Casimir bounds for Fe₁₁ as an 11-site fragment of the honeycomb lattice

Sites 1, 4, 8, 9 are Fe²⁺ (s = 2); sites 2, 3, 5, 6, 7, 10, 11 are Fe³⁺ (s = 5/2). H = Σ J Sᵢ·Sⱼ over 11 bonds (model values, cm⁻¹):
J = 50 on 3–5, 5–6
J = 6 on 1–2, 1–3, 2–4, 4–6, 5–8, 6–9, 7–8, 8–11, 9–10
Bound E₀, the lowest of its 1.7×10⁸ energies, by splitting H into solvable pieces.

Bounds are rounded outwards (lower ones down, upper ones up). Gaps, the slack and its shares come from the printed numbers.

If H is a sum of pieces, E₀ is at least the sum of their lowest eigenvalues. S(A) sums the spins on the sites A, so S(A)² = Σ s(s+1) + 2Σ Sᵢ·Sⱼ. Two such spins of sizes a and b, coupled to c (written a ⊗ b → c), have S(A)·S(B) = [c(c+1) − a(a+1) − b(b+1)]/2. Images are under (7 11).

Minimizing each bond, E₀ ≥ −9×6×2×(5/2 + 1) − 2×50×(5/2)×(5/2 + 1) = −1253. That would need S₅·S(3,6,8) = −2×8.75 − 7 = −24.5, below its minimum −20.

A star is a site with some of its neighbours. A linear program shares the couplings among stars:
  6 S₈·S(5,7,11) ≥ −6×2×(15/2 + 1) = −102
  6 S₁·S(2,3) ≥ −6×2×(5 + 1) = −72
  6 S₄·S(2,6) ≥ −6×2×(5 + 1) = −72
  50 S₅·S(3,6) ≥ −50×(5/2)×(5 + 1) = −750
  6 S₉·S(6,10) ≥ −6×2×(5 + 1) = −72
So E₀ ≥ −102 − 72 − 72 − 750 − 72 = −1068.

Any state's mean energy bounds E₀ from above. A collinear state with 2, 3, 6, 8, 10 down satisfies every bond and gives −2×312.5 − 9×30 = −895. In a coupled state Sᵢ acts as gᵢS(A) (projection theorem), with g = 1 at first. Joining A to B adds the energy K times the product S(A)·S(B), where K = Σ J gᵢgⱼ over the bonds between them:
  Align S(1,4) to 4: g = 1/2.
  Align S(3,6) to 5: g = 1/2.
  Align S(7,11) to 5: g = 1/2.
  S(3,6) with S₅, 5 ⊗ 5/2 → 5/2: product (8.75 − 30 − 8.75)/2 = −15, K = 2×50×(1/2) = 50, energy −750; g scales by (30 − 15)/8.75 = 12/7 and −5/7.
  S(3,5,6) with S₁₀, 5/2 ⊗ 5/2 → 5: product (30 − 8.75 − 8.75)/2 = 6.25, K = 0, energy 0; g scales by 1/2 and 1/2.
  S(3,5,6,10) with S₉, 5 ⊗ 2 → 3: product (12 − 30 − 6)/2 = −12, K = 6×(3/7) + 6×(1/2) = 39/7, energy −468/7; g scales by (30 − 12)/12 = 3/2 and −1/2.
  S(7,11) with S₈, 5 ⊗ 2 → 3: product (12 − 30 − 6)/2 = −12, K = 2×6×(1/2) = 6, energy −72; g scales by (30 − 12)/12 = 3/2 and −1/2.
  S₂ with S(3,5,6,9,10), 5/2 ⊗ 3 → 11/2: product (35.75 − 8.75 − 12)/2 = 7.5, K = 0, energy 0; g scales by (8.75 + 7.5)/35.75 = 5/11 and 6/11.
  S(1,4) with S(2,3,5,6,9,10), 4 ⊗ 11/2 → 3/2: product (3.75 − 20 − 35.75)/2 = −26, K = 2×6×(5/11)×(1/2) + 2×6×(27/77)×(1/2) = 372/77, energy −9672/77; g scales by (20 − 26)/3.75 = −8/5 and 13/5.
  S(1…6,9,10) with S(7,8,11), 3/2 ⊗ 3 → 3/2: product (3.75 − 3.75 − 12)/2 = −6, K = 6×(−117/154)×(−1/2) = 351/154, energy −1053/77.
So E₀ ≤ −750 − 468/7 − 72 − 9672/77 − 1053/77 = −7197/7, with S = 3/2.

method | certified E₀ | relative gap to −1041.1
11 bonds | ≥ −1253.0 | 20%
+ 17 stars | ≥ −1068.0 | 2.6%
+ mixtures of S(A)², S(B)², S(A)·S(B) on pairs, ≤ 6 connected sites, stars or bicliques (0.8 s) | ≥ −1068.0 | 2.6%
SDP, ⟨O†O⟩ ≥ 0 for O linear in the spins (46 moments, <0.1 s) | ≥ −1266.3 | 22%
SDP, O quadratic (1172 moments, 1 s) | ≥ −1042.3 | 0.12%
collinear | ≤ −895.0 | 14%
coupled | ≤ −1028.1 | 1.2%
matrix-product state (80 multiplets kept, S = 3/2, 3 s) | ≤ −1041.1 | 0

Uncertified ⟨Sᵢ·Sⱼ⟩, averaged over images, in the matrix-product state (coupled state in brackets): −6.06 (−5.91) on 1–2, −5.16 (−4.56) on 1–3, −6.07 (−5.91) on 2–4, −7.50 (−7.50) on 3–5, −5.08 (−4.56) on 4–6, −7.42 (−7.50) on 5–6, −3.87 (−2.28) on 5–8, −4.80 (−5.14) on 6–9, −5.91 (−6.00) on 7–8, −6.39 (−6.00) on 9–10. The last split's slack, −1041.1 + 1068 = 26.9, divides among its pieces by how far their means in that state (from unrounded correlations) exceed their minima:
piece | mean | minimum | share with images
6 S₈·S(5,7,11) | −94.2 | −102 | 29%
6 S₄·S(2,6) | −66.9 | −72 | 19%
6 S₉·S(6,10) | −67.1 | −72 | 18%
6 S₁·S(2,3) | −67.3 | −72 | 17%
50 S₅·S(3,6) | −745.7 | −750 | 16%
Rounding makes the shares total 99%.